The hyperfine ground state of a quantum dot with 186 nuclei

A spin 1/2, S₁, has H = Σ A S₁·I (model values, MHz) with 12 × ²⁷Al (I = 5/2, A = 12), 24 × ⁷¹Ga (I = 3/2, A = 5), 50 × ⁷¹Ga (I = 3/2, A = 4) and 100 × ⁷¹Ga (I = 3/2, A = 2). Bound the lowest energy E₀.

Bounds are rounded outwards (lower ones down, upper ones up), term by term in the sums for δ. Errors come from the printed bounds.

E₀ is at least the sum of the minima of H's parts, and for spins a ≤ b a dot product lies between −a(b+1) and ab. Nucleus by nucleus, E₀ ≥ −12×12×(1/2)×(5/2 + 1) − 24×5×(1/2)×(3/2 + 1) − 50×4×(1/2)×(3/2 + 1) − 100×2×(1/2)×(3/2 + 1) = −902.

Call the groups' total spins S₂ to S₅. A star of bonds has no sign problem, so by Perron–Frobenius the ground state has each at its largest size, K = 12×5/2 = 30 for S₂, 24×3/2 = 36 for S₃, 50×3/2 = 75 for S₄ and 100×3/2 = 150 for S₅. Lieb–Mattis gives its total spin, S = |30 + 36 + 75 + 150 − 1/2| = 581/2. The collinear state gives E₀ ≤ −(1/2)×(12×30 + 5×36 + 4×75 + 2×150) = −570, and group by group E₀ ≥ −12×(1/2)×(30 + 1) − 5×(1/2)×(36 + 1) − 4×(1/2)×(75 + 1) − 2×(1/2)×(150 + 1) = −581.5.

Slice the couplings into nested layers, each with one coupling to a sum of spins S(…):
  7 S₁·S₂ ≥ −7×(1/2)×(30 + 1) = −108.5
  S₁·S(2,3) ≥ −1×(1/2)×(66 + 1) = −33.5
  2 S₁·S(2,3,4) ≥ −2×(1/2)×(141 + 1) = −142
  2 S₁·S(2,3,4,5) ≥ −2×(1/2)×(291 + 1) = −292
So E₀ ≥ −576.

For spin 1/2 and A > 0 the ground state has every group up and the central spin down, mixed with single flip-flops. Its energy is −ΣAK/2 − δ, where the secular equation reads δ = Σ A²K/(2ΣAK + 2δ − A). Here 2ΣAK = 2280 and A²K = 12²×30 = 4320, 5²×36 = 900, 4²×75 = 1200, 2²×150 = 600. The right side falls with δ, so upper and lower bounds alternate, starting from half the largest A:
  δ ≤ 6 gives δ ≥ 4320/2280 + 900/2287 + 1200/2288 + 600/2290 ≥ 1.894 + 0.393 + 0.524 + 0.262 = 3.073
  δ ≥ 3.073 gives δ ≤ 4320/2274.146 + 900/2281.146 + 1200/2282.146 + 600/2284.146 ≤ 1.9 + 0.395 + 0.526 + 0.263 = 3.084
So E₀ ≥ −(2280/4 + 3.084) = −573.084, and E₀ ≤ −573.073.

From above, couple spins of sizes a and b to c (a ⊗ b → c), step by step. In a coupled state Sᵢ acts as gᵢS(X) (projection theorem), with g = 1 at first. Joining X to Y adds the energy G times the product S(X)·S(Y), where G = Σ A gᵢgⱼ over the bonds between them:
  Align S(2,3,4,5) to 291: g = 10/97 for spin 30, 12/97 for spin 36, 25/97 for spin 75 and 50/97 for spin 150.
  S₁ with S(2,3,4,5), 1/2 ⊗ 291 → 581/2: product (84680.75 − 0.75 − 84972)/2 = −146, G = 12×(10/97) + 5×(12/97) + 4×(25/97) + 2×(50/97) = 380/97, energy −55480/97.
So E₀ ≤ −55480/97, with S = 581/2.

Diagonalizing 5 states certifies −573.0827 ≤ E₀ ≤ −573.0826 MHz. Measured from the upper end, and relative to the 3.0826 that it gains below the collinear state, the errors are 10670% for nuclei, 273% for groups, 95% for layers, 0.045% for δ's lower bound on E₀ and 36% for the coupled state. At total Sᶻ = 581/2, ⟨Sᶻ⟩ ≈ −0.497 for S₁, 29.998 for S₂, 36.000 for S₃, 75.000 for S₄ and 150.000 for S₅, which add up to it apart from rounding.